A band-filling lower bound for the infinite-U Hubbard model on the kagome bilayer at n = 2/3

Spin-½ electrons move on an infinite two-dimensional lattice with sites A, B, C, D, E and F in each cell, and the operators c are projected so that no site is doubly occupied. Each cell's bonds, with the far end's cell offset in brackets, are of two types:
  α: A–B, A–C, B–C, D–E, D–F, E–F, B–A(1,0), E–D(1,0), C–A(0,1), F–D(0,1), B–C(1,−1), E–F(1,−1)
  β (between the layers): A–D, B–E, C–F
Each site has five bonds.

  H = −Σ_bonds t T_ij,

with T_ij = Σ_σ (c†_iσ c_jσ + h.c.) and n_i = n_i↑ + n_i↓. Here t = −1. There are n = 2/3 electrons per site, or 4 per cell, and e is the ground-state energy per site. How well does Pauli's principle for the projected operators bound e?

Bounds are rounded outwards (lower ones down, upper ones up), and a tiny safety margin can shift even round values. Gaps and percentages come from the printed numbers.

All sites are equivalent, so a ground state averaged over lattice symmetries and spin rotations has ⟨n_iσ⟩ = 1/3. The projected operators obey {c_iσ, c†_jσ} = δ_ij (1 − n_i,−σ), so a level ε of the hopping matrix holds at most 2/3 of an electron of each spin. For any μ,
  e ≥ (2/3)μ + 2 avg f(ε), with f = min(0, τ) and τ = (2/3)(ε − μ),
where avg is the mean over the levels.

Let w sum the products of t over the walks of j steps from A to each site. By j:
    1: −1 on B(−1,0), C(0,−1), B, C, D. Σw² = 5.
    2: 5 on A; 2 on E(−1,0), F(0,−1), E, F; 1 on A(−1,0), B(−1,0), C(−1,0), B(−1,1), A(0,−1), B(0,−1), C(0,−1), B, C, A(0,1), C(1,−1), A(1,0). Σw² = 53.
    3: −13 on D; −10 on 4 sites; −4 on A; −3 on 12 sites; −2 on 10 sites; −1 on 12 sites. Σw² = 745.
    4: 53 on A; 32 on 4 sites; 21 on 4 sites; 18 on 4 sites; 17 on 4 sites; 16 on D; 8 on 10 sites; 6 on A(−1,1), A(1,−1); 4 on 20 sites; 3 on 4 sites; 2 on A(−1,−1), A(1,1); 1 on 16 sites. Σw² = 12469.
    5: −181 on D; −141 on 4 sites; −100 on A; −85 on 4 sites; −70 on 4 sites; −65 on 4 sites; −56 on 4 sites; −54 on 4 sites; −52 on A(−1,1), A(1,−1); −30 on 10 sites; −27 on 4 sites; −20 on 8 sites; −15 on 4 sites; −10 on D(−1,−1), D(1,1); −8 on A(−1,−1), A(1,1); −6 on 4 sites; −5 on 24 sites; −4 on 4 sites; −2 on 10 sites; −1 on 12 sites. Σw² = 234505.
The moment M_j = avg ε^j is (−1)^j w at the start, and M_2j = Σw². These and longer walks give M_1 = 0, M_2 = 5, M_3 = 4, M_4 = 53, M_5 = 100, M_6 = 745, M_7 = 2184 and M_8 = 12469.

A site's |t| add up to 5, so x = ε/5 lies in [−1, 1], and any polynomial p(x) ≤ f there gives a bound. It suffices that p ≤ 0 and p ≤ τ, which exact root isolation confirms. The mean of x^j is M_j/5^j.
  μ = 0: τ = (2/3)ε, p = −1.864x² + 1.667x − 0.373, and 0 + 2(−0.373 − 1.864 × 0.2) gives e ≥ −1.4916.
  μ = −0.1: τ = (2/3)ε + 1/15, p = 1.162x⁴ + 0.064x³ − 2.537x² + 1.569x − 0.259, and −1/15 + 2(−0.259 − 2.537 × 0.2 + 0.064 × 0.032 + 1.162 × 0.0848) gives e ≥ −1.3983.
  μ = −0.1: τ = (2/3)ε + 1/15, p = −3.783x⁶ + 0.48x⁵ + 5.517x⁴ − 0.144x³ − 3.79x² + 1.556x − 0.172, and −1/15 + 2(−0.172 − 3.79 × 0.2 − 0.144 × 0.032 + 5.517 × 0.0848 + 0.48 × 0.032 − 3.783 × 0.04768) gives e ≥ −1.3303.
For the last, with each entry rounded from its exact value:
ε | τ | f | p
−5 | −3.267 | −3.267 | −4.120
−3.75 | −2.433 | −2.433 | −2.452
−2.5 | −1.600 | −1.600 | −1.609
−1.25 | −0.767 | −0.767 | −0.775
0 | 0.067 | 0 | −0.172
1.25 | 0.900 | 0 | −0.001
2.5 | 1.733 | 0 | −0.059
3.75 | 2.567 | 0 | −0.011
5 | 3.400 | 0 | −0.336

Upper bounds come from trial states. Uncorrelated sites, filled at random, have energy 0. A Fermi sea with one fixed spin direction on each site (a net spin of 0.33 per site) gives e ≤ −0.8816. Separate strips holding 37/45 of the bonds, in matrix-product states of bond dimension 50, give e ≤ −0.8189. A gap is the distance from a lower bound to −0.8816, relative to the energy 0.8816 gained over the uncorrelated sites.

Higher degrees use longer walks:
highest degree allowed | μ | lower bound | gap | seconds
2 | 0 | −1.4916 | 69% | 0.1
4 | −0.1 | −1.3983 | 59% | 0.1
6 | −0.1 | −1.3303 | 51% | 0.1
8 | −0.39 | −1.2764 | 45% | 0.2
12 | −0.42 | −1.2668 | 44% | 0.3
16 | −0.59 | −1.2562 | 42% | 0.3
24 | −0.62 | −1.2515 | 42% | 0.7

Without the projection, the degree-24 bound on the free band is −1.5762, a gap of 79%. The table's last row closes 47% of that.

Anderson's bound instead spreads one cell of H − μN over equivalent terms of an operator h on the sites A01 B01 C01 E01 C10 A11, numbered from 1, and takes its lowest level over all particle numbers. Sites are named by position, so B10 is site B of cell (1,0). The best weights, at μ = 1.39, round to
  h = 11.77(T_12 + T_23 + T_25 + T_26)/4 + 0.23(T_13 + T_56)/2 + 3 T_24 − 1.87(n_1 + n_3 + n_5 + n_6)/4 − 5.57 n_2 − 0.9 n_4.
With 0, 1, 2, … electrons the lowest levels are about 0.00, −10.10, −12.25, −12.430, −12.458, −12.411, −8.34. The proved minimum gives e ≥ [−12.4581 + 1.39 × 4]/6 ≥ −1.1497. A separate certificate, not shown, has less rounded coefficients, and its own minimum over all particle numbers gives −1.1496.
Below, n varies, and new upper bounds are from mean-field states.
n | no projection | degree 24 | cluster | upper bound
1/8 | −0.3804 | −0.3801 | −0.3751 | −0.3749
1/4 | −0.7544 | −0.7526 | −0.7501 | −0.6821
1/2 | −1.3687 | −1.1821 | −1.1892 | −0.9348
2/3 | −1.5762 | −1.2515 | −1.1496 | −0.8816
3/4 | −1.6636 | −1.1771 | −1.0124 | −0.7790
7/8 | −1.7817 | −0.8261 | −0.6251 | −0.4825
The cluster beats the degree-24 bound at n = 1/8, 1/4, 2/3, 3/4 and 7/8.

Result: −1.1496 ≤ e ≤ −0.8816, a gap of 30%. The lower bound comes from the separate certificate for the cluster.